Lowest level of a decomino with free and repulsive walls

· A · · ·
B C D E F
G H I J ·

In the union of these 10 unit squares, a particle has the energy ∫|∇ψ|² + ∮αψ², so that ∂ψ/∂n + αψ = 0 on the boundary. Here α = 1 along the top of B, the top of A and the bottom of F; and α = 0 (free, or Neumann) on every other wall. Bound the lowest eigenvalue λ, in the continuum. Which shared edges matter most to the lower bound?

Bounds are rounded outwards (lower ones down, upper ones up). Gaps and losses come from the printed bounds.

A constant ψ gives λ ≤ (1×3)/10 = 3/10. Along a straight run of squares, the energy per unit probability is at least the lowest level of an interval with the same length and end coefficients.

direction | runs | length | α at the ends | level ≥
along x | A | 1 | 0, 0 | 0
along x | BCDEF | 5 | 0, 0 | 0
along x | GHIJ | 4 | 0, 0 | 0
along y | ACH | 3 | 0, 1 | 0.1579
along y | BG | 2 | 0, 1 | 0.2899
along y | DI, EJ | 2 | 0, 0 | 0
along y | F | 1 | 0, 1 | 0.7401

No square's two runs are cheaper than D's, so slicing gives only λ ≥ 0.

From above, try a piecewise bilinear ψ with these corner values:

 ·  7  6  ·  ·  ·
 8 11 14 16 14 13
15 16 17 17 13  7
17 18 18 17 17  ·

Summed over A to J, ∫|∇ψ|² = (238 + 244 + 124 + 34 + 58 + 172 + 30 + 16 + 4 + 64)/6 = 164 and ∫ψ² = (3364 + 5746 + 7630 + 9232 + 8128 + 5050 + 9816 + 10720 + 10714 + 9244)/36 = 6637/3. The integral of ψ² is 709/3 where α = 1. So λ ≤ 1201/6637 ≤ 0.1810.

Hersch's method gives each shared edge its own number p, and adds p∫ψ² over that edge to the energy on one side and −p∫ψ² on the other, which changes nothing in total. Each square then separates into intervals with these Robin coefficients at their ends (α at walls), and λ is at least the lowest square's level. The table gives each interval's two coefficients and its ground state, with rounded constants and coordinates measured within the square, and adds up the exact levels, each rounded down.

square | x ends: ground state | y ends: ground state | level ≥
A | (0, 0): 1 | (−0.406, 1): sin(0.396(1−y) + 0.38) | 0.1566
B | (0, −0.217): cosh(0.483x) | (−0.255, 1): sin(0.625(1−y) + 0.56) | −0.2337 + 0.3904 = 0.1567
C | (0.217, −0.194): sinh(0.138x + 0.75) | (−0.153, 0.406): cos(0.419y + 0.35) | −0.0190 + 0.1758 = 0.1568
D | (0.194, 0.055): cos(0.489x − 0.38) | (−0.081, 0): cosh(0.289(1−y)) | 0.2394 − 0.0833 = 0.1561
E | (−0.055, 0.491): cos(0.597x + 0.092) | (−0.187, 0): cosh(0.446(1−y)) | 0.3559 − 0.1993 = 0.1566
F | (−0.491, 0): cosh(0.763(1−x)) | (1, 0): cos(0.860(1−y)) | −0.5829 + 0.7401 = 0.1572
G | (0, −0.076): cosh(0.279x) | (0, 0.255): cos(0.484y) | −0.0780 + 0.2347 = 0.1567
H | (0.076, −0.06): cos(0.107x − 0.62) | (0, 0.153): cos(0.381y) | 0.0113 + 0.1455 = 0.1568
I | (0.06, 0.019): cos(0.279x − 0.21) | (0, 0.081): cos(0.281y) | 0.0780 + 0.0788 = 0.1568
J | (−0.019, 0): cosh(0.138(1−x)) | (0, 0.187): cos(0.419y) | −0.0192 + 0.1759 = 0.1567

Hence λ ≥ 0.1561, set by D. Subdividing tightens this. Each row below uses the optimal p on its grid for the lower bound, and Rayleigh–Ritz with piecewise biquadratic functions for the upper one. Graded parts grow as 1:3:5:… from both ends.

parts per side | numbers p | functions | lower | upper | gap/upper | time
1 | 12 | 57 | 0.1567 | 0.1676 | 6.5% | 9 ms
2 equal | 64 | 193 | 0.1613 | 0.1662 | 2.9% | 20 ms
4 graded | 288 | 705 | 0.1640 | 0.1655 | 0.91% | 40 ms
8 graded | 1216 | 2689 | 0.16490 | 0.16527 | 0.22% | 0.1 s
16 graded | 4992 | 10497 | 0.165153 | 0.165247 | 0.057% | 0.6 s

The undivided squares give 0.1567 with optimal p. Here one edge at a time is held at p = 0, a plain Neumann cut, and the others are re-optimized.

edge | size of its best p | λ ≥ | loss
E–F | 0.49 | 0.0969 | 0.0598
A–C | 0.41 | 0.1208 | 0.0359
B–G | 0.25 | 0.1414 | 0.0153
E–J | 0.19 | 0.1460 | 0.0107
C–D | 0.19 | 0.1470 | 0.0097
B–C | 0.22 | 0.1504 | 0.0063
C–H | 0.15 | 0.1527 | 0.0040
G–H | 0.08 | 0.1548 | 0.0019
D–I | 0.08 | 0.1554 | 0.0013
H–I | 0.06 | 0.1554 | 0.0013
D–E | 0.05 | 0.1558 | 0.0009
I–J | 0.02 | 0.1566 | 0.0001